Rydberg blockade on a 13-site patch of the kagome lattice, at detuning Δ = 1

13 atoms sit on a triangular grid of spacing 1 (dots are empty):
 .   1   2   .   .
   .   3   .   4
 5   6   7   8   9
  10   .  11   .
 .   .  12  13   .
A radius of 2.3 blockades 46 pairs. No such pair may be doubly excited. In units of half the Rabi frequency, H = −Σ σˣᵢ − Δk on the allowed configurations, where k counts excited atoms and Δ = 1. Bound the lowest energy E₀.

Bounds, including those on Hψ/ψ, ⟨k⟩ and the cliques' levels, are rounded outwards (lower ones down, upper ones up). Widths come from the printed bounds.

Keeping the blockade only inside the cliques {1,2}, {3,5,6,7,10}, {4,9}, {8,11,12,13} enlarges the space, which can only lower the energy. Each clique is then a superatom whose drive grows as √size, with lowest level −(1 + √(1 + 4×5))/2 > −2.792, −(1 + √(1 + 4×4))/2 > −2.562 and −(1 + √(1 + 4×2))/2 = −2, so E₀ ≥ −2.792 − 2.562 − 2×2 = −9.354.

Off-diagonal elements are ≤ 0, so E₀ ≥ min Hψ/ψ for any ψ > 0 (Barta). The N(k) configurations with k excitations leave at most F(k) atoms free to be excited. Take ψ = 0.73ᵏ. Then Hψ/ψ (last column) is lowest for an excited set that leaves the most free:
k | N | such a set | its free atoms | F | −k/0.73 − k − 0.73F ≥
0 | 1 | {} | {1…13} | 13 | −9.49
1 | 13 | {1} | {4,8…13} | 7 | −7.48
2 | 32 | {1,10} | {4,8,9,13} | 4 | −7.66
3 | 20 | {1,4,10} | {13} | 1 | −7.84
4 | 2 | {1,4,10,13} | {} | 0 | −9.48
So this ψ gives E₀ ≥ −9.49. From above, ψ = 0.8ᵏ weights the rows by N×0.64ᵏ ≈ 1, 8.32, 13.1, 5.24, 0.336. The unrounded weights give ⟨k⟩ ≥ 1.842, so E₀ ≤ −(1 + 2/0.8)⟨k⟩ ≤ −6.44.

Now let ψ be any function of k. Barta gives E₀ ≥ −7.85 if every ratio r(k) = ψ(k+1)/ψ(k) has F(k)r(k) ≤ 7.85 − k − k/r(k−1). Rounding each down:
  r(0) = 7.85/13 → 0.6038
  r(1) = (7.85 − 1 − 1/0.6038)/7 → 0.7419
  r(2) = (7.85 − 2 − 2/0.7419)/4 → 0.7885
  r(3) = (7.85 − 3 − 3/0.7885)/1 → 1.0453
and finally 7.85 − 4 − 4/1.0453 ≈ 0.023 ≥ 0. This is a tridiagonal eigenproblem with squared off-diagonals (k+1)F(k) = 13, 14, 12, 4. Rayleigh's upper bound replaces F(k) by its mean (k+1)N(k+1)/N(k), giving 13, 2²×32/13 ≈ 9.85, 3²×20/32 ≈ 5.63, 4²×2/20 ≈ 1.60.

Or each excited atom brings its own factor:
atoms | neighbours | factor | true occupation ≈
1, 5, 9, 13 | 1: {2,3,5,6,7} | 0.89 | 0.27
2, 4, 10, 12 | 2: {1,3,4,6,7,8} | 0.89 | 0.26
3, 6, 8, 11 | 3: {1,2,4…8,10,11} | 0.31 | 0.02
7 | 7: {1…6,8…13} | 0.13 | 0.001
Of the 68 configurations, none is worse than the first of these three:
  {7} excited, none free: −1 − 1/0.13 ≥ −8.693
  {2,5,9,12} excited, none free: −4 − 4/0.89 ≥ −8.495
  none excited, all free: −8×0.89 − 4×0.31 − 0.13 ≥ −8.490
So E₀ ≥ −8.693, against −9.49 with one factor.

Barta's and Rayleigh's bounds, each optimized separately, with parameters counted after symmetry and widths relative to the 2.9813 that driving provably gains below −4:
  ψ(k), from the two tridiagonal eigenvalues (4 parameters): [−7.8479, −6.5988], 42%
  a factor per excited atom (4 parameters): [−8.4912, −6.8338], 56%
  × a function of k (7 parameters): [−7.4808, −6.8877], 20%
  × a factor per free atom (10 parameters): [−7.1249, −6.9623], 5.5%
  × pair factors at distance 2 in the blockade graph (17 parameters): [−6.9977, −6.9810], 0.56%
  eigenvector (all 68 configurations): [−6.9814, −6.9813]

Eigenvectors also give E₀ ≥ −6.4704 at Δ = 0.75 and −7.5642 at 1.25. By concavity in Δ, the ground state's ⟨k⟩ lies between 4(6.9813 − 6.4704) = 2.0436 and 4(7.5642 − 6.9813) = 2.3316.